A ladder of bounds on the lowest ¹A′, ³A′ and ³A″ levels of He₂H³⁺ (isosceles triangle with apex angle 75°, R = 1.25 bohr)

Two electrons move in the continuum around fixed nuclei: He(1) and H are each a distance R from He(2), at an angle of 75°, where R = 1.25. In atomic units Ĥ = h₁ + h₂ + 1/r₁₂, with h = −∇²/2 − 2/r_He(1) − 2/r_He(2) − 1/r_H. Energies omit the nuclear repulsion, 2/1.25 + 4/1.25 + 2/1.522 ≈ 6.114. The point group is Cs, with He(1) at (0.73, 0, 0), He(2) at (−0.45, −0.42, 0) and H at (−0.55, 0.83, 0). In each of the sectors ¹A′ (totally symmetric), ³A′ and ³A″ (transforming like z), the levels are E₀ ≤ E₁ ≤ …, with each multiplet counted once. Enclose E₀.

Bounds are rounded outwards (lower ones and ρ down, upper ones up). Percentage gaps come from the printed numbers.

The simplest bound unites the centres. With the hydrogen-like g_A = −∇²/2 − 5/r_A, h = (2/5)g_He(1) + (2/5)g_He(2) + (1/5)g_H, so dropping the repulsion and filling each g's shells gives at least −25 for singlets (1s²) and −15.625 for triplets (1s 2s). The states of h below −0.57 are counted by the eigenvalues above 1 of its Birman–Schwinger kernel. Expanding that in 1950 Sturmians, with a bound on the rest, shows that eigenvalue number 31 is at most 0.965, so there are only 30: 20×a′ + 10×a″. Gaussian orbitals |i⟩ approximate those, and 5×a′ + 3×a″ more allow for correlation. Bounds on their residuals prove h ≥ Σ eᵢ|i⟩⟨i| − 0.57(1 − P), where P projects on all 38. These are the main ones used below, with their radius about the centre of charge, their mean inverse distance from each kind of centre (which shows where they sit) and their e:

orbital | √⟨r²⟩ | ⟨1/r_He(1)⟩ | ⟨1/r_He(2)⟩ | ⟨1/r_H⟩ | e
1a′ | 0.873 | 1.41 | 1.59 | 0.84 | −4.773
2a′ | 1.11 | 1.59 | 1.38 | 0.71 | −3.465
3a′ | 1.39 | 0.73 | 0.87 | 1.30 | −2.654
1a″ | 1.55 | 0.74 | 0.77 | 0.65 | −2.233
4a′ | 2.2 | 0.60 | 0.66 | 0.50 | −1.835
5a′ | 2.1 | 0.64 | 0.65 | 0.58 | −1.516
2a″ | 2.3 | 0.54 | 0.52 | 0.48 | −1.350
3a″ | 2.5 | 0.46 | 0.49 | 0.50 | −1.289
4a″ | 3.4 | 0.39 | 0.40 | 0.36 | −1.114

¹A′ has 25·26/2 (a′⊗a′) + 13·14/2 (a″⊗a″) = 416 configurations. ³A′ has 25·24/2 (a′⊗a′) + 13·12/2 (a″⊗a″) = 378 configurations. ³A″ has 25·13 (a′⊗a″) = 325 configurations. Without repulsion a configuration has its bare energy, the sum of its e. A state with an electron outside P is only known to lie above −4.773 − 0.57 = −5.343, a ceiling on every bound from these orbitals. Bazley's projection restores part of the repulsion: by Cauchy–Schwarz, 1/r₁₂ is at least the operator that is (Q r₁₂ Q)⁻¹ on a set Q of configurations and 0 elsewhere, so that replacement lowers every level.

Alone in Q, a configuration is lifted by 1/⟨r₁₂⟩, which is less than its true ⟨1/r₁₂⟩, while the others stay at their bare energies. The lowest few are:

sector | configuration | bare | ⟨r₁₂⟩ | bare + 1/⟨r₁₂⟩ | ⟨1/r₁₂⟩
¹A′ | (1a′)² | −4.773 − 4.773 = −9.546 | 1.109 | −8.64 | 1.18
¹A′ | 1a′ 2a′ | −4.773 − 3.465 = −8.238 | 0.9959 | −7.23 | 1.36
¹A′ | 1a′ 3a′ | −4.773 − 2.654 = −7.427 | 1.437 | −6.73 | 0.907
¹A′ | (2a′)² | −3.465 − 3.465 = −6.930 | 1.375 | −6.20 | 1.04
³A′ | 1a′ 2a′ | −4.773 − 3.465 = −8.238 | 1.541 | −7.59 | 0.738
³A′ | 1a′ 3a′ | −4.773 − 2.654 = −7.427 | 1.682 | −6.83 | 0.684
³A′ | 1a′ 4a′ | −4.773 − 1.835 = −6.608 | 2.168 | −6.15 | 0.536
³A′ | 1a′ 5a′ | −4.773 − 1.516 = −6.289 | 2.072 | −5.81 | 0.577
³A″ | 1a′ 1a″ | −4.773 − 2.233 = −7.006 | 1.744 | −6.43 | 0.668
³A″ | 1a′ 2a″ | −4.773 − 1.350 = −6.123 | 2.330 | −5.69 | 0.507
³A″ | 1a′ 3a″ | −4.773 − 1.289 = −6.062 | 2.462 | −5.66 | 0.474
³A″ | 1a′ 4a″ | −4.773 − 1.114 = −5.887 | 3.248 | −5.58 | 0.378

With Q made of all configurations of the lowest orbitals (27 s in all), each sector's first two levels are bounded as follows:

orbitals | size of Q in ¹A′ | E₀ ≥ | E₁ ≥ | size of Q in ³A′ | E₀ ≥ | E₁ ≥ | size of Q in ³A″ | E₀ ≥ | E₁ ≥
1 | 1 | −8.645 | −8.238 | 0 | −8.238 | −7.427 | 0 | −7.006 | −6.123
2 | 3 | −8.613 | −7.427 | 1 | −7.589 | −7.427 | 0 | −7.006 | −6.123
3 | 6 | −8.603 | −7.229 | 3 | −7.589 | −6.833 | 0 | −7.006 | −6.123
4 | 7 | −8.599 | −7.229 | 3 | −7.589 | −6.833 | 3 | −6.433 | −6.123
6 | 16 | −8.578 | −7.218 | 10 | −7.574 | −6.822 | 5 | −6.426 | −6.123
9 | 31 | −8.574 | −7.189 | 22 | −7.567 | −6.819 | 14 | −6.421 | −6.062
13 | 55 | −8.570 | −7.188 | 42 | −7.566 | −6.807 | 36 | −6.407 | −5.691
30 | 265 | −8.560 | −7.175 | 235 | −7.559 | −6.801 | 200 | −6.400 | −5.681
34 | 331 | −8.552 | −7.148 | 297 | −7.549 | −6.797 | 264 | −6.396 | −5.672
38 | 416 | −8.513 | −7.097 | 378 | −7.531 | −6.788 | 325 | −6.380 | −5.671

For a normalized ψ of K symmetrized correlated Gaussians, λ = ⟨Ĥ⟩ is an upper bound and r = (Ĥ − λ)ψ is the residual. If λ < ρ ≤ E₁, then (Ĥ − E₀)(Ĥ − ρ) ≥ 0, which gives Temple's E₀ ≥ λ − ‖r‖²/(ρ − λ). Even with half its kinetic energy, h is certified to stay above −6.8. So with T the electrons' kinetic energy and any s > 0, Ĥ + c ≥ (T + s)/2 for c = 13.6 + s/2. Dividing the product by Ĥ + c discounts the residual's short wavelengths, and gives the weighted bound E₀ ≥ λ − μ(ρ + c)/(ρ − λ) for a certified μ ≥ 2⟨r|(T + s)⁻¹|r⟩. Both norms are rounded up far enough to cover the rounding of λ.

¹A′ has ρ = −7.097, s = 2 and c = 14.6:

K | λ | ‖r‖² | μ | Temple's bound | weighted bound | seconds
4 | −8.344 | 8.26 | 0.230 | −14.97 | −9.728 | 0.2
8 | −8.416 | 5.64 | 0.0917 | −12.70 | −8.938 | 0.4
16 | −8.445 | 3.78 | 0.0260 | −11.25 | −8.590 | 0.8
32 | −8.4546 | 1.86 | 0.00550 | −9.83 | −8.4850 | 1.7
64 | −8.45654 | 0.827 | 0.000874 | −9.065 | −8.46137 | 4.5
128 | −8.456840 | 0.365 | 9.17×10⁻⁵ | −8.726 | −8.457346 | 11
256 | −8.4568692 | 0.141 | 1.16×10⁻⁵ | −8.561 | −8.4569333 | 45

In the last row ρ − λ = 1.3598692, so the weighted bound subtracts 1.16×10⁻⁵·7.503/1.3598692 ≤ 0.0000641.

³A′ has ρ = −6.788, s = 2 and c = 14.6:

K | λ | ‖r‖² | μ | Temple's bound | weighted bound | seconds
4 | −7.398 | 8.74 | 0.210 | −21.8 | −10.088 | 0.2
8 | −7.468 | 7.19 | 0.0876 | −18.1 | −8.475 | 0.3
16 | −7.501 | 4.28 | 0.0251 | −13.51 | −7.777 | 0.7
32 | −7.5111 | 2.00 | 0.00529 | −10.28 | −7.5683 | 1.4
64 | −7.51320 | 0.965 | 0.000747 | −8.85 | −7.52125 | 4.2
128 | −7.51344 | 0.430 | 9.90×10⁻⁵ | −8.107 | −7.51451 | 13
256 | −7.513476 | 0.155 | 1.49×10⁻⁵ | −7.728 | −7.513637 | 47

In the last row ρ − λ = 0.725476, so the weighted bound subtracts 1.49×10⁻⁵·7.812/0.725476 ≤ 0.000161.

³A″ has ρ = −5.671, s = 5 and c = 16.1:

K | λ | ‖r‖² | μ | Temple's bound | weighted bound | seconds
4 | −6.286 | 4.39 | 0.111 | −13.43 | −8.169 | 0.2
8 | −6.341 | 2.97 | 0.0362 | −10.78 | −6.905 | 0.5
16 | −6.360 | 1.80 | 0.00978 | −8.98 | −6.509 | 1.2
32 | −6.3654 | 0.949 | 0.00235 | −7.74 | −6.4007 | 2.7
64 | −6.36636 | 0.420 | 0.000582 | −6.971 | −6.37509 | 6.7
128 | −6.36660 | 0.194 | 0.000134 | −6.646 | −6.36861 | 20
256 | −6.366643 | 0.173 | 3.52×10⁻⁵ | −6.616 | −6.367171 | 71

In the last row ρ − λ = 0.695643, so the weighted bound subtracts 3.52×10⁻⁵·10.429/0.695643 ≤ 0.000528.

Here are the lower bounds together. In brackets is each one's gap to the best upper bound, relative to the ionization energy (the ion's ground energy, from a separate trial function, less this level's upper bound: −4.769 + 8.456 = 3.687 for ¹A′, −4.769 + 7.513 = 2.744 for ³A′, −4.769 + 6.366 = 1.597 for ³A″).

method | ¹A′ | ³A′ | ³A″
united centres | −25 (449%) | −15.625 (296%) | −15.625 (580%)
bare | −9.546 (30%) | −8.238 (26%) | −7.006 (40%)
Bazley, one configuration | −8.645 (5.1%) | −7.589 (2.8%) | −6.433 (4.2%)
Bazley, 38 orbitals | −8.513 (1.5%) | −7.531 (0.64%) | −6.380 (0.84%)
Temple | −8.561 (2.8%) | −7.728 (7.8%) | −6.616 (16%)
weighted | −8.4569333 (0.0017%) | −7.513637 (0.0059%) | −6.367171 (0.033%)
E₀ ∈ | [−8.4569333, −8.4568692] | [−7.513637, −7.513476] | [−6.367171, −6.366643]

³A′ − ¹A′ is in [0.9432322, 0.9434573], and the first row whose bound on ³A′ proves that order is "bare". ³A″ − ¹A′ is in [2.0896982, 2.0902903], and the first row whose bound on ³A″ proves that order is "bare". Adding at least 6.114 for the centres puts ¹A′ above −2.343, at least 1.657 above separated ground-state He⁺ + He⁺ + H⁺ (−2 − 2 = −4). Adding at least 6.114 for the centres puts ³A′ above −1.400, at least 2.600 above separated ground-state He⁺ + He⁺ + H⁺. The lowest triplet is ³A′, as the same methods give ³A″ ≥ −6.367171. The last trial functions have these means, which are not bounds (Σ runs over the electrons, and equivalent centres are averaged):

state | kinetic energy | r₁₂ | 1/r₁₂ | Σ1/r_He(1) | Σ1/r_He(2) | Σ1/r_H
¹A′ | 3.747 | 1.27 | 0.993 | 2.771 | 2.982 | 1.690
³A′ | 4.953 | 1.62 | 0.698 | 2.927 | 2.882 | 1.547
³A″ | 3.132 | 1.93 | 0.602 | 2.075 | 2.250 | 1.451